The saturation field of the Hubbard model on a chain with four-rings and five sites per cell

Spin-½ electrons move on an infinite one-dimensional lattice with sites A, B, C, D and E in each cell. Each cell's bonds, with the far end's cell offset in brackets, are of four types:
  α: A–C, A–D
  β: A–E
  γ: B–C, B–D
  δ: B–B(1)
Coordination numbers are 3 for A, 4 for B, 2 for C and D, and 1 for E.

  H = −Σ_bonds t T_ij + Σ_sites (U/2) q_i²,

with T_ij = Σ_σ (c†_iσ c_jσ + h.c.) and q_i = n_i − 1. Here t = 1 and U = 2. There is n = 1 electron per site. A field adds −ω times the total Sᶻ. What is the least ω = ω_c at which the state with all spins up is a ground state?

Bounds are rounded outwards (lower ones down, upper ones up), and Lanczos's values of Δ up. Percentages come from the printed bounds.

A lower bound on ω_c. The polarized state cannot hop, and is an eigenstate of H with energy 0 per site. If one flipped spin changes H by Δ, a dilute gas of them wins for ω < −Δ. Apply S⁻_A + 4 S⁻_B − S⁻_C − S⁻_D, summed over the cells R with phase exp(ikR) at k = π. Lanczos's recursion from this state has the diagonal elements 0, 2, 12749/6410, ≈2.0247, ≈1.9540 and squared couplings 246/19, 25640/2337, ≈8.0557, ≈9.7317. Numbers marked ≈ are rounded from exact fractions, which the later steps use. Two vectors give Δ = 1 − √(1 + 246/19) ≤ −2.7346, and further ones −3.5828, −3.8377 and −3.9566.
A larger basis has every configuration, up to translation, that H reaches in a few steps from a flip within one site. With 137 of them, the lowest Δ is about −3.105 at k = 0, −3.133 at π/6, −3.238 at π/3, −3.454 at π/2, −3.726 at 2π/3, −3.938 at 5π/6 and −4.017 at π. At k = π the proved bounds are:
steps | configurations | ω_c is at least
1 | 17 | 2.7447
2 | 35 | 3.5875
3 | 59 | 3.8507
4 | 93 | 3.9664
6 | 185 | 4.0377
9 | 335 | 4.0521
12 | 485 | 4.0533
The flip can also fall apart. A hole at k = π changes H by at most −1.9281, and a distant down electron at k = 0 by at most −1.9281, so ω_c ≥ 3.8562, which is no better.

An upper bound. Spread the terms of one cell of H − ωSᶻ over equivalent places in a cluster operator h, or in several (I, II, …). The whole is then a positive sum of symmetric copies of these, so if all spins up is lowest in each, it is an exact ground state. The table has the least ω for which this was proved, with each type of term's total shared equally and with the shares optimized. In equal sharing, each of several clusters counts once for every symmetric copy that it has per cell. The equivalent sites are C ~ D. Sites are named by position, so B1 is site B of cell 1.
row | sites | bonds | equal weights | optimized | excess over 4.0533 | seconds
(a) | A0 E0; A0 C0; B0 C0; B0 B1 | 1β; 1α; 1γ; 1δ | 7.063 | 4.713 | 16% | 0.1
(b) | A0 B0 C0; A0 C0 E0; B0 C0 B1 | 1α 1γ; 1α 1β; 1γ 1δ | 5.446 | 4.622 | 14% | 0.4
(c) | A0 B0 C0 E0; B0 C0 D0 B1 | 1α 1β 1γ; 2γ 1δ | 6.116 | 4.574 | 13% | 0.2
(d) | A0 B0 C0 E0; A0 B0 C0 B1 | 1α 1β 1γ; 1α 1γ 1δ | 5.289 | 4.593 | 13% | 0.2
(e) | A0 B0 C0 E0 B1 | 1α 1β 1γ 1δ | 4.872 | 4.591 | 13% | 0.1
(f) | A0 B0 C0 D0 E0 B1 | 2α 1β 2γ 1δ | 4.810 | 4.544 | 12% | 0.4
(g) | A0 B0 C0 D0 E0 B1 C1 | 2α 1β 3γ 1δ | 4.618 | 4.510 | 11% | 1
(h) | B0 A1 B1 C1 D1 E1 B2 | 2α 1β 2γ 2δ | 5.603 | 4.369 | 7.8% | 1

Row (a), with sites numbered from 1 as listed, has bonds β 12 in I, α 12 in II, γ 12 in III and δ 12 in IV. At ω = 4.72, take
  h on I = −T_12 − 0.012 q_1² + q_2² − 0.622 Sᶻ_1 − 4.72 Sᶻ_2.
  h on II = −2 T_12 + 1.012 q_1² − 0.351 q_2² − 4.098 Sᶻ_1 − 3.324 Sᶻ_2.
  h on III = −2 T_12 − 0.087 q_1² + 2.351 q_2² − 1.658 Sᶻ_1 − 6.116 Sᶻ_2.
  h on IV = −T_12 + 1.087(q_1² + q_2²)/2 − 3.062(Sᶻ_1 + Sᶻ_2)/2.
All spins up has −2.671, −3.711, −3.887 and −1.531. With Sᶻ lower by ½, 1, 3/2, … the lowest levels exceed that by about 0.001, 0.003, 3.37, 5.34 on I; 0.003, 0.006, 3.84, 7.42 on II; 0.002, 0.004, 4.96, 7.77 on III; 0.31, 0.002, 1.84, 3.06 on IV. So ω_c ≤ 4.72. The table's 4.713 has a separate certificate, not shown, with less rounded coefficients.

Row (b) has bonds α 13, γ 23 in I, α 12, β 13 in II and γ 12, δ 13 in III. At ω = 4.63, take
  h on I = −1.998 T_13 − 0.268 T_23 + 1.011 q_1² − 0.013 q_2² + 0.187 q_3² − 3.993 Sᶻ_1 − 0.208 Sᶻ_2 − 3.885 Sᶻ_3.
  h on II = −0.002 T_12 − T_13 − 0.011 q_1² + q_3² − 0.637 Sᶻ_1 − 0.007 Sᶻ_2 − 4.63 Sᶻ_3.
  h on III = −1.732 T_12 − T_13 + 1.256 q_1² − 0.243 q_3² + 1.813 q_2² − 2.807 Sᶻ_1 − 1.615 Sᶻ_3 − 5.368 Sᶻ_2.
All spins up has −4.043, −2.637 and −4.895. The levels exceed that by about 0.001, 0.003, 0.44, 0.69, 4.67, 8.09 on I; 0.002, 0.004, 0.01, 0.02, 3.34, 5.27 on II; 0.05, 0.003, 1.45, 2.88, 7.22, 9.79 on III. So ω_c ≤ 4.63. The table's 4.622 has a separate certificate.

Row (c) has bonds α 13, β 14, γ 23 in I and γ 12 13, δ 14 in II. At ω = 4.58, take
  h on I = −2 T_13 − T_14 − 0.283 T_23 + q_1² − 0.014 q_2² + 0.263 q_3² + q_4² − 4.58 Sᶻ_1 − 0.215 Sᶻ_2 − 3.893 Sᶻ_3 − 4.58 Sᶻ_4.
  h on II = −1.717(T_12 + T_13)/2 − T_14 + 0.923 q_1² + 0.091 q_4² + 1.737(q_2² + q_3²)/2 − 2.753 Sᶻ_1 − 1.612 Sᶻ_4 − 5.267(Sᶻ_2 + Sᶻ_3)/2.
All spins up has −6.634 and −4.816. The levels exceed that by about 0.001, 0.003, 0.46, 0.71, 3.58, 5.19, 9.56, 13.27 on I; 0.18, 0.003, 1.32, 2.26, 4.00, 4.77, 7.55, 9.63 on II. So ω_c ≤ 4.58. The table's 4.574 has a separate certificate.

Row (f) has bonds α 13 14, β 15, γ 23 24, δ 26. At ω = 4.55, take
  h = −2(T_13 + T_14)/2 − T_15 − 2(T_23 + T_24)/2 − T_26 + q_1² + 0.879 q_2² + 0.121 q_6² + 2(q_3² + q_4²)/2 + q_5² − 4.55 Sᶻ_1 − 2.931 Sᶻ_2 − 1.619 Sᶻ_6 − 9.1(Sᶻ_3 + Sᶻ_4)/2 − 4.55 Sᶻ_5.
All spins up has −11.375. The levels exceed that by about 0.18, 0.004, 1.19, 2.03, 4.04, 5.61, 8.44, 10.25, 13.15, 15.40, 19.39, 22.75. So ω_c ≤ 4.55. The table's 4.544 has a separate certificate.

Row (h) is best, and equal weights reach only 4.618. Result: 4.0533 ≤ ω_c ≤ 4.369. So no larger complex can lie more than 0.3157 per flip below the best of the trial states. The upper bound comes from row (h), by a separate certificate that is not shown.